Ising model on the fcc lattice of corners and face centres, with J₁, J₁′, J₂′, J₂″ and h

The infinite fcc lattice of corners and face centres consists of the integer points (x, y, z) with no odd coordinate (type A) or two (type B), with metric R² = x² + y² + z². Each site has a spin σ = ±1, and H = Σ J σᵢσⱼ − Σ h σᵢ, counting each pair once, with couplings labelled by symmetry class.

class | R² | example | pairs per site
1 | 2 | (0,0,0) to (1,1,0), A–B | 3
1′ | 2 | (1,1,0) to (1,0,1), B–B | 3
2′ | 4 | (0,0,0) to (2,0,0), A–A | 3/4
2″ | 4 | (0,1,1) to (2,1,1), B–B, ends share no class-1 neighbours | 3/4

Bound the ground-state energy per site, E₀, for (J₁, J₁′, J₂′, J₂″, h) = (−5, 2, 4, 1, 1), (3, 1, 1, 2, 1), (3, 3, −1, −1, 1) and (−4, 3, 2, 1, 3).

With spatial averages M = ⟨σ⟩ and C = ⟨σᵢσⱼ⟩, the energy per site is E = 3J₁C₁ + 3J₁′C₁′ + (3/4)J₂′C₂′ + (3/4)J₂″C₂″ − (1/4)hM_A − (3/4)hM_B. An inequality that holds in every state of a small cluster can be averaged over all the cluster's symmetry images. That makes it a linear constraint on these moments in any configuration, periodic or not. Below, a, b, c, … are the values on a cluster's sites, in order, and brackets give the classes of their pairs. Each step adds a constraint that the last optimum violates, and minimizes E again. The steps were picked from a wider search, with the final certificate known.

For (−5, 2, 4, 1, 1), E = −(1/4)M_A − (3/4)M_B − 15C₁ + 6C₁′ + 3C₂′ + (3/4)C₂″. Term by term, E ≥ −103/4 at the moments (M_A, M_B, C₁, C₁′, C₂′, C₂″) = (1, 1, 1, −1, −1, −1).
On the pair a (0,1,1), b (2,1,1) [types BB; in class 2″], L₁ = ⟨(1−a)(1−b)⟩ = 1 − 2M_B + C₂″ ≥ 0. It was −2 at the last optimum; now linear programming gives E ≥ −25 at (1, 0, 1, −1, −1, −1).
On (0,0,0), (2,0,0) [types AA; in class 2′], L₂ = ⟨(1−a)(1−b)⟩ = 1 − 2M_A + C₂′ ≥ 0. It was −2; now E ≥ −99/4 at (0, 0, 1, −1, −1, −1).
On the equilateral triangle a (0,0,0), b (1,1,0), c (1,0,1) [types ABB; ab, ac in class 1; bc in 1′], ⟨(b+c−a)²⟩ = 3 − 4C₁ + 2C₁′ ≥ 1, as the sum is odd, so L₃ = 1 − 2C₁ + C₁′ ≥ 0. It was −2; now E ≥ −51/4 at (0, 0, 1, 1, −1, −1).
On (0,0,0), (2,0,0), (1,1,0) [types AAB; ac, bc in 1; ab in 2′], (a+b−c)² ≥ 1 gives L₄ = 1 − 2C₁ + C₂′ ≥ 0. It was −2; now E ≥ −39/4 at (0, 0, 0, −1, −1, −1).
On (1,1,0), (0,1,1), (2,1,1) [types BBB; ab, ac in 1′; bc in 2″], (a+b+c)² ≥ 1 gives L₅ = 1 + 2C₁′ + C₂″ ≥ 0. It was −2; now E ≥ −9 at (0, 1, 0, −1, −1, 1).
On (1,1,0), (1,0,1) [types BB; in class 1′], L₆ = ⟨(1−a)(1−b)⟩ = 1 − 2M_B + C₁′ ≥ 0. It was −2; now E ≥ −103/12 at (1/3, 1/3, 1/3, −1/3, −1/3, −1/3).
On the square a (1,0,1), b (0,1,1), c (2,1,1), d (1,2,1) [types BBBB; ab, ac, bd, cd in 1′; ad, bc in 2″], ⟨(a+b+c+d−1)²⟩ = 5 − 8M_B + 8C₁′ + 4C₂″ ≥ 1, so L₇ = 1 − 2M_B + 2C₁′ + C₂″ ≥ 0. It was −2/3; now E ≥ −67/8 at (1/2, 0, 1/2, 0, 0, −1).
On the tetrahedron a (0,0,0), b (2,0,0), c (1,1,0), d (1,0,1) [types AABB; ac, ad, bc, bd in 1; cd in 1′; ab in 2′], ⟨(a+b−c−d−1)²⟩ = 5 − 4M_A + 4M_B − 8C₁ + 2C₁′ + 2C₂′ ≥ 1, so L₈ = 2 − 2M_A + 2M_B − 4C₁ + C₁′ + C₂′ ≥ 0. It was −1; now E ≥ −33/4 at (0, 0, 1/2, 0, 0, −1).
The certificate is E + 33/4 = (35/8)L₃ + (23/8)L₄ + (1/4)L₅ + (1/2)L₇ + (1/8)L₈, in which no term is negative. From above, a search of periodic cells suggests σ = −1 only at (0,0,0), (2,0,0), (1,1,0), (3,1,0), (0,2,0), (1,3,0), (3,3,0), (1,0,1), (3,0,1), (0,1,1), (0,3,1), (0,0,2), (1,0,3), (3,0,3), (0,1,3), (0,3,3), with periods (4,0,0), (0,4,0), (0,0,4) (32-site cell). Per cell 24 of 96, 48 of 96, 12 of 24 and 24 of 24 pairs are antiparallel, which matches the optimum, so E₀ = −33/4.
Relative to the ordering energy (a uniformly random configuration’s energy minus this one’s), 33/4, the gap went 212%, 203%, 200%, 55%, 18%, 9.1%, 4.0%, 1.5%, 0, and dropping one constraint reopens it to 106% (L₃), 52% (L₄), 6.1% (L₅), 4.0% (L₇) or 1.5% (L₈). For general couplings the multipliers are (−12J₁ − 6J₂′ − h)/8 on L₃, (6J₂′ − h)/8 on L₄, (6J₁ + 12J₁′ + 3J₂′ − 4h)/8 on L₅, h/2 on L₇, h/8 on L₈ and (6J₂″ − 6J₁ − 12J₁′ − 3J₂′)/8 on (1 + C₂″). Varying h alone, the proof holds for 0 ≤ h ≤ 3/2.

For (3, 1, 1, 2, 1), E = −(1/4)M_A − (3/4)M_B + 9C₁ + 3C₁′ + (3/4)C₂′ + (3/2)C₂″. With L₁ to L₈, E ≥ −45/4 at (0, 0, −1, −1, −1, 1).
On the sites of L₃, (a+b+c)² ≥ 1 gives L₉ = 1 + 2C₁ + C₁′ ≥ 0. It was −2; now E ≥ −33/4 at (0, 0, −1, 1, −1, −1).
On the sites of L₅, (b+c−a)² ≥ 1 gives L₁₀ = 1 − 2C₁′ + C₂″ ≥ 0. It was −2; now E ≥ −27/4 at (0, 0, −1/2, 0, −1, −1).
On the sites of L₄, (a+b+c)² ≥ 1 gives L₁₁ = 1 + 2C₁ + C₂′ ≥ 0. It was −1; now E ≥ −49/8 at (1/2, 0, −1/2, 0, 0, −1).
On the sites of L₈, ⟨(a+b+c+d−1)²⟩ = 5 − 4M_A − 4M_B + 8C₁ + 2C₁′ + 2C₂′ ≥ 1, so L₁₂ = 2 − 2M_A − 2M_B + 4C₁ + C₁′ + C₂′ ≥ 0. It was −1; now E ≥ −6 at (0, 0, −1/2, 0, 0, −1).
The certificate is E + 6 = (1/4)L₁ + (29/8)L₉ + (3/8)L₁₀ + (5/8)L₁₁ + (1/8)L₁₂ + (7/8)(1 + C₂″). Take σ = −1 only at (0,0,0), (2,0,0), (2,2,0), (0,1,1), (1,2,1), (3,2,1), (0,3,1), (2,0,2), (1,1,2), (3,1,2), (1,3,2), (3,3,2), (0,1,3), (1,2,3), (3,2,3), (0,3,3), with periods (4,0,0), (0,4,0), (0,0,4) (32-site cell). Per cell 72 of 96, 48 of 96, 12 of 24 and 24 of 24 pairs are antiparallel, which matches the optimum, so E₀ = −6.
Relative to the ordering energy, 6, the gap went 88%, 38%, 13%, 2.1%, 0, and dropping one constraint reopens it to 60% (L₉), 13% (L₁₀), 10% (L₁₁) or 2.1% (L₁₂). Dropping just L₁ costs nothing. The simpler choice of σ = −1 only at (0,0,0), (0,2,0), (1,0,1), (1,1,2), (0,2,2), (1,3,2), (1,0,3), with periods (2,0,0), (0,4,0), (0,0,4) (16-site cell) has moments (−1/2, 1/3, −1/2, 0, 1/3, −1/3), so the certificate's nonzero terms are L₁₀ = 2/3, L₁₁ = 1/3, L₁₂ = 2/3 and 1 + C₂″ = 2/3, and it lies (3/8)·(2/3) + (5/8)·(1/3) + (1/8)·(2/3) + (7/8)·(2/3) = 9/8 above the lower bound.

For (3, 3, −1, −1, 1), E = −(1/4)M_A − (3/4)M_B + 9C₁ + 9C₁′ − (3/4)C₂′ − (3/4)C₂″. With L₁ to L₁₂, E ≥ −43/4 at (1, 0, 0, −1, 1, 1).
On (1,1,0), (1,0,1), (0,1,1) [types BBB; all pairs in class 1′], (a+b+c)² ≥ 1 gives L₁₃ = 1 + 3C₁′ ≥ 0. It was −2; now E ≥ −47/6 at (1/3, 1/3, −1/3, −1/3, 1, 1).
On the regular tetrahedron a (0,0,0), b (1,1,0), c (1,0,1), d (0,1,1) [types ABBB; ab, ac, ad in 1; bc, bd, cd in 1′], ⟨(a+b+c+d−1)²⟩ = 5 − 2M_A − 6M_B + 6C₁ + 6C₁′ ≥ 1, so L₁₄ = 2 − M_A − 3M_B + 3C₁ + 3C₁′ ≥ 0. It was −4/3; now E ≥ −15/2 at (1, −1/3, −1/3, −1/3, 1, 1).
The certificate is E + 15/2 = (33/8)L₉ + (11/8)L₁₃ + (1/4)L₁₄ + (3/4)(1 − C₂′) + (3/4)(1 − C₂″). Take σ = −1 only where y ≡ 0 mod 2 (4-site cell). Per cell 8 of 12, 8 of 12, 0 of 3 and 0 of 3 pairs are antiparallel, and the moments are (−1, 1/3, −1/3, −1/3, 1, 1), so E₀ = −15/2.
Relative to the ordering energy, 15/2, the gap went 43%, 4.4%, 0, and dropping one constraint reopens it to 73% (L₉), 37% (L₁₃) or 4.4% (L₁₄).

For (−4, 3, 2, 1, 3), E = −(3/4)M_A − (9/4)M_B − 12C₁ + 9C₁′ + (3/2)C₂′ + (3/4)C₂″. With L₁ to L₁₄, E ≥ −33/4 at (1/3, 1/3, 1/3, −1/3, −1/3, 1/3).
On the sites of L₁₄, ⟨(b+c+d−a−1)²⟩ = 5 + 2M_A − 6M_B − 6C₁ + 6C₁′ ≥ 1, so L₁₅ = 2 + M_A − 3M_B − 3C₁ + 3C₁′ ≥ 0. It was −2/3; now E ≥ −31/4 at (0, 0, 1/3, −1/3, −1/3, −1/3).
On the regular octahedron a (1,1,0), b (1,0,1), c (0,1,1), d (2,1,1), e (1,2,1), f (1,1,2) [types BBBBBB; ab, ac, ad, ae, bc, bd, bf, ce, cf, de, df, ef in 1′; af, be, cd in 2″], ⟨(a+b+c+d+e+f−1)²⟩ = 7 − 12M_B + 24C₁′ + 6C₂″ ≥ 1, so L₁₆ = 1 − 2M_B + 4C₁′ + C₂″ ≥ 0. It was −2/3; now E ≥ −29/4 at (0, 0, 1/3, −1/3, −1/3, 1/3).
On the tetrahedron a (0,0,0), b (2,0,0), c (1,2,1), d (1,1,2) [types AABB; cd in 1′; ab in 2′; ac, ad, bc, bd in a further class 3, with R² = 6], ⟨(a+b+c+d−1)²⟩ = 5 − 4M_A − 4M_B + 2C₁′ + 2C₂′ + 8C₃ ≥ 1, so 2 − 2M_A − 2M_B + C₁′ + C₂′ + 4C₃ ≥ 0. On a (0,0,0), b (2,0,0), c (1,1,0), d (1,0,1), e (0,1,1) [types AABBB; ac, ad, ae, bc, bd in 1; cd, ce, de in 1′; ab in 2′; be in 3], ⟨(c+d+e−a−b)²⟩ = 5 − 10C₁ + 6C₁′ + 2C₂′ − 2C₃ ≥ 1, so 2 − 5C₁ + 3C₁′ + C₂′ − C₃ ≥ 0. Adding these two with weights 1 and 4 cancels C₃ and leaves L₁₇ = 10 − 2M_A − 2M_B − 20C₁ + 13C₁′ + 5C₂′ ≥ 0. It was −8/3; now E ≥ −55/8 at (1/2, 1/3, 1/2, 0, 1/3, −1/3).
The certificate is E + 55/8 = (7/32)L₁ + (21/8)L₃ + (1/4)L₈ + (1/4)L₁₅ + (17/32)L₁₆ + (1/4)L₁₇. Take σ = −1 only at (0,0,0), (1,1,0), (1,3,0), (1,0,1), (1,0,3), with periods (2,0,0), (0,4,0), (0,0,4) (16-site cell). Per cell 12 of 48, 24 of 48, 4 of 12 and 8 of 12 pairs are antiparallel, which matches the optimum, so E₀ = −55/8.
Relative to the ordering energy, 55/8, the gap went 20%, 13%, 5.5%, 0, and dropping one constraint reopens it to 18% (L₃), 0.66% (L₈), 0.91% (L₁₅), 3.0% (L₁₆) or 5.5% (L₁₇). Dropping just L₁ costs nothing. As C₁′ = −(1/4)L₁ + (1/4)L₁₆, any configuration within ε of E₀ has −(8/7)ε ≤ C₁′ ≤ (8/17)ε.

The searches whose results were kept took 1 s.